Bounds from concavity in the Hubbard model on a two-dimensional net with 8-rings and two sites per cell at n = 1

Spin-½ electrons move on an infinite two-dimensional lattice with sites A and B in each cell. Each cell's bonds, with the far end's cell offset in brackets, are of two types:
  α: A–B
  β: A–A(0,1), B–B(1,1)
Each site has three bonds.

  H = −Σ_bonds t T_ij + Σ_sites (U/2) q_i²,

with T_ij = Σ_σ (c†_iσ c_jσ + h.c.) and q_i = n_i − 1. Here t = 1 and U = 10. There is n = 1 electron per site, and e is the ground-state energy per site. What do energy bounds at other values of U prove about w = ⟨∂H/∂U⟩ per site, in any ground state at U = 10?

Bounds on e and w are rounded outwards (lower ones down, upper ones up), and a tiny safety margin can shift even round values. Gaps come from the printed numbers.

Here w = 0.5⟨q_i²⟩, averaged over equivalent terms. The ground state at U = 10 is a trial state at any other U, so e(U) ≤ e(10) + (U − 10)w. A lower bound at a larger U therefore limits w from below, and one at a smaller U from above.

Lower bounds come from Anderson's argument. In a symmetry-averaged state equivalent terms have equal means, so one cell of H has the same mean as any cluster operator h with the same total coefficient for each type of term. That mean is at least the lowest level of h over all particle numbers. All sites are equivalent. The coefficients are optimized on the sites A00 A01 B01 A02, and then on B01 A10 A11 B11 A12 B12 A13 B23, there with T_ij and S_i·S_j allowed on further pairs (S_i the spin at i), in 13 s a point. Sites are named by position, so B10 is site B of cell (1,0). Upper bounds are from mean-field states or strips in matrix-product states of bond dimension up to 64. The gap between the two is given relative to the energy that the upper bound gains over uncorrelated sites, filled at random so as to minimize just the on-site terms. These have energy 0.

At U = 10, with sites numbered from 1 as listed, the coefficients on four sites round to
  h = −T_23 − 2(T_12 + T_24)/2 + (q_1² + q_4²)/2 + 8.5 q_2² + 0.5 q_3².
With 0, 1, 2, … electrons the lowest levels are about 10.00, 1.14, −0.22, −0.62, −1.000, −0.62, −0.22, 1.14, 10.00. The proved minimum gives e ≥ −1.0001/2 ≥ −0.501.

At U = 20, the coefficients on four sites round to
  h = −T_23 − 2(T_12 + T_24)/2 + 1.53(q_1² + q_4²)/2 + 17.71 q_2² + 0.76 q_3².
The levels are about 20.00, 2.11, 0.88, 0.19, −0.472, 0.19, 0.88, 2.11, 20.00. The proved minimum gives e ≥ −0.4722/2 ≥ −0.237.

The table's other lower bounds, including all those on 8 sites, come from separate certificates that are not shown. Unless stated otherwise, what follows uses the better lower bound in each row.
U | lower bound, 4 sites | lower bound, 8 sites | upper bound | gap
0 | −1.733 | −1.669 | – | –
2.5 | −1.217 | −1.133 | – | –
5 | −0.883 | −0.764 | −0.561 | 36%
7.5 | −0.655 | −0.538 | – | –
10 | −0.501 | −0.406 | −0.313 | 30%
15 | −0.326 | −0.268 | – | –
20 | −0.237 | −0.199 | −0.161 | 24%
30 | −0.151 | −0.131 | – | –
40 | −0.110 | −0.098 | – | –

The chords from U = 10 are:
  to 0: w ≤ (−0.313 + 1.669)/10 ≤ 0.136
  to 2.5: w ≤ (−0.313 + 1.133)/7.5 ≤ 0.110
  to 5: w ≤ (−0.313 + 0.764)/5 ≤ 0.091
  to 7.5: w ≤ (−0.313 + 0.538)/2.5 ≤ 0.090
  to 15: w ≥ (−0.268 + 0.313)/5 ≥ 0.009
  to 20: w ≥ (−0.199 + 0.313)/10 ≥ 0.011
  to 30: w ≥ (−0.131 + 0.313)/20 ≥ 0.009
  to 40: w ≥ (−0.098 + 0.313)/30 ≥ 0.007
So 0.011 ≤ w ≤ 0.090, from U = 20 and 7.5. The trial state has 0.028 (uncertified). With four sites the range is 0.008 to 0.114. The short chord to 15 is not the best, and over so small a step the gap 0.093 amounts to 0.019 in w.

At U = 5 the best chords go to 10 and 0: w ≥ (−0.406 + 0.561)/5 ≥ 0.031 and w ≤ (−0.561 + 1.669)/5 ≤ 0.222, against 0.082 in the trial state.
At U = 20 the best chords go to 40 and 15: w ≥ (−0.098 + 0.161)/20 ≥ 0.003 and w ≤ (−0.161 + 0.268)/5 ≤ 0.022, against 0.008 in the trial state.
Thus w falls by at least 0.009 from U = 5 to 20. Concavity also fills in the table: e(12.5) is at least the average of −0.406 and −0.268, so at least −0.337, and at most −0.313 + 2.5 × (0.090) ≤ −0.088.